Spin conditions in density-matrix bounds: CrS, (10e, 9o)

The bond length is set to 2.07 Å. H is the Coulomb Hamiltonian of 10 electrons in the 9 natural orbitals of a CASSCF/cc-pVDZ solution, averaged equally over ⁵B₂ and ³A₂, with 15 inner orbitals (9 a₁, 3 b₁, 3 b₂) kept full. This finite model is defined by its integrals in double precision, and its lower bounds say nothing about the continuum.

Orbitals (C2v labels; main atomic weights):
1 (a₁): σ; S 3p 82%, Cr 3d 9%
2 (b₁): π; S 3p 83%, Cr 3d 16%
3 (b₂): π; S 3p 73%, Cr 3d 26%
4 (a₁): σ on Cr; Cr 3d 52%, Cr 4s 46%
5 (a₁), 6 (a₂): Cr 3dδ
7 (b₁): π*; Cr 3d 84%, S 3p 15%
8 (b₂): π*; Cr 3d 73%, S 3p 26%
9 (a₁): σ*; Cr 4s 41%, Cr 3d 36%

The determinant Φ with occupations |222111100⟩ and unpaired spins up lies at −1440.7731 hartree. E is H's lowest quintet eigenvalue, in millihartree (mEh) from there, and −E will be called the correlation energy. How much does each way of imposing the spin tighten the lower bound, and can the bounds order the quintet and the triplet of this H?

Energy bounds are rounded outwards (lower ones down, upper ones up). The gaps and percentages that follow come from the printed numbers.

⟨H⟩ is linear in the one- and two-electron density matrices (the moments), so its minimum under conditions that every state obeys is a lower bound, here certified in interval arithmetic. The minimizing moments are called the optimum. With annihilators a, occupations n = a†a and their total N, ⟨B†B⟩ ≥ 0 for any linear combination B of monomials aa (D), a†a† (Q) or a†a (G). For aaa (T1) or a†aa (T2), the three-electron terms cancel in ⟨B†B + BB†⟩ ≥ 0. T2′ is ⟨B†B + CC†⟩ ≥ 0, where C is of type a†aa and B adds single annihilators to it.

Full CI (670 ⁵B₂ functions) gives a state Ψ with the leading weights |222111100⟩ 0.706, |221111110⟩ 0.103, |122111101⟩ 0.049, |220111120⟩ 0.038, |121111111⟩ 0.029, |221011111⟩ 0.019 and occupations 1.890, 1.964, 1.738, 0.980, 0.999, 0.999, 1.033, 0.264, 0.132. Another quintet lies only about 14 mEh higher, so an optimum may resemble a mixture of states more than Ψ. Ψ proves E ≤ −127.529 and is numerically exact, so a lower bound's gap to that is its own slack. The lowest singlet (¹A₁, led by |222220000⟩ 0.356, |222202000⟩ 0.355) is at most −33.7, the lowest triplet (³A₂, led by |222211000⟩ 0.553, |212211100⟩ 0.083) is at most −92.325, the lowest septet (⁷B₂, led by |221111110⟩ 0.851, |221011111⟩ 0.073) is at most −75.5 and the lowest nonet (⁹A₂, led by |211111111⟩ 0.915, |111111112⟩ 0.084) is at most 155.7.

With only ⟨X(N − 10)⟩ = 0, for X = 1 or a†a, every spin is admitted. ⟨X(S_z − 2)⟩ = 0 admits every S ≥ 2. ⟨S²⟩ = 6 on spin-averaged moments admits mixtures, such as 3/5 triplet and 2/5 septet (3/5×2 + 2/5×12 = 6). Those trial states give 3/5×(−92.325) + 2/5×(−75.5) ≈ −85.6, which is above E, so this mixture does no harm. One can also fix ⟨S²⟩ together with any S_z of the quintet. In the top component, S_z = 2, which is Ψ's and has 7 ↑ and 3 ↓ electrons, ⟨S₋S₊⟩ = 6 − 2×3 = 0, so ⟨XS₊⟩ = 0 as well.

Lower bounds on E, with gaps over the correlation energy (– was not run):
imposed | moments | DQG | DQG+T1 | DQG+T1+T2′ | seconds | ⟨S²⟩ at DQG
no spin | 498 | −169.0 (33%) | −154.6 (21%) | −137.62 (7.9%) | 0.5/1/9.0 | 5.02
S², averaged | 498 | −167.4 (31%) | −150.9 (18%) | −137.62 (7.9%) | 0.6/1.5/8.4 | 6.00
S_z = 2 alone | 1,279 | −142.50 (12%) | −136.88 (7.3%) | – | 2.8/6.6 | 6.47
S², S_z = 0 | 1,279 | −167.1 (31%) | −150.3 (18%) | – | 2.9/5.5 | 6.00
S², S_z = 1 | 1,279 | −163.0 (28%) | −148.1 (16%) | – | 2.4/4.8 | 6.00
S², S_z = 2, S₊ | 1,279 | −138.79 (8.8%) | −135.33 (6.1%) | −129.446 (1.5%) | 2.9/5.5/36 | 6.00

The top component closes 72% of the averaged DQG gap.

With S_z = 2 alone, the DQG optimum breaks ⟨XS₊⟩ = 0 for X = a†₇↓a₇↑.
term of XS₊ | Ψ | that optimum
a†₁↑a†₇↓a₇↑a₁↓ | −0.006 | −0.004
a†₂↑a†₇↓a₇↑a₂↓ | 0.000 | −0.007
a†₃↑a†₇↓a₇↑a₃↓ | −0.026 | −0.018
a†₄↑a†₇↓a₇↑a₄↓ | 0.008 | 0.031
a†₅↑a†₇↓a₇↑a₅↓ | 0.011 | 0.035
a†₆↑a†₇↓a₇↑a₆↓ | 0.011 | 0.034
n₇↓ − n₇↑n₇↓ | 0.010 | 0.042
a†₇↓a†₈↑a₈↓a₇↑ | −0.006 | 0.011
a†₇↓a†₉↑a₉↓a₇↑ | −0.001 | 0.007
sum | 0.001 (0 before rounding) | 0.131

Even in the top component, the DQG optimum violates T1, for example on orbitals 2, 3 [π] and 7 [π*]. For B = a₇↓a₃↓a₂↓ (braces are anticommutators), {B†, B} = n₂↓n₃↓n₇↓ + (1−n₂↓)(1−n₃↓)(1−n₇↓) = 1 − n₂↓ − n₃↓ − n₇↓ + n₂↓n₃↓ + n₂↓n₇↓ + n₃↓n₇↓ has the mean 0.001 in Ψ, but −0.003 in that optimum. Alone, this inequality gives E ≥ −138.74, closing 0.4% of the gap.

There too, the DQG optimum violates T2, for example on orbitals 2 [π], 6 [Cr 3dδ] and 7 [π*]. Take B₁ = a†₆↑a₇↑a₂↓ and B₂ = a†₆↓a₇↓a₂↓.
rounded mean of | Ψ | DQG
{B₁†, B₁} = n₂↓(1−n₆↑)n₇↑ + (1−n₂↓)n₆↑(1−n₇↑) = n₆↑ − n₂↓n₆↑ + n₂↓n₇↑ − n₆↑n₇↑ | 0.0133 | 0.0102
{B₂†, B₂} = n₂↓(1−n₆↓)n₇↓ + (1−n₂↓)n₆↓(1−n₇↓) | 0.0107 | 0.0083
{B₁†, B₂} = −[n₂↓ + (1−n₂↓)]a†₆↓a†₇↑a₇↓a₆↑ = −a†₆↓a†₇↑a₇↓a₆↑ | −0.0111 | −0.0118
In the last column the cross term's size exceeds the Cauchy–Schwarz limit √(0.0102×0.0083) = 0.0092. For B = B₁ + B₂, ⟨B†B + BB†⟩ = 0.0102 + 0.0083 − 2×0.0118 = −0.0051, against 0.0018 in Ψ. Alone, this 2×2 block gives E ≥ −138.77, closing 0.2% of the gap.

With averaged moments, the DQG optimum violates T1, for example on orbitals 3 [π] and 8 [π*]. For B = a₈↓a₈↑a₃↑, {B†, B} = n₃↑n₈↑n₈↓ + (1−n₃↑)(1−n₈↑)(1−n₈↓) = 1 − n₃↑ − n₈↑ − n₈↓ + n₃↑n₈↑ + n₃↑n₈↓ + n₈↑n₈↓ has the mean 0.001 in the averaged Ψ, but −0.032 in that optimum.

The triplet is bounded with averaged moments and ⟨S²⟩ = 2. With the top component's bounds and the two trial energies, that encloses its height above the quintet.
conditions | triplet ≥ | at least | at most
DQG | −151.1 | −151.1 − (−127.529) = −23.571 | −92.325 − (−138.79) = 46.465
DQG+T1 | −138.7 | −138.7 − (−127.529) = −11.171 | −92.325 − (−135.33) = 43.005
DQG+T1+T2′ | −106.18 | −106.18 − (−127.529) = 21.349 | −92.325 − (−129.446) = 37.121
DQG+T1+T2′ proves that the quintet is the lower of the two in these orbitals, and the last rung pins the splitting to a width of 15.772, or 45% of the trial energies' difference.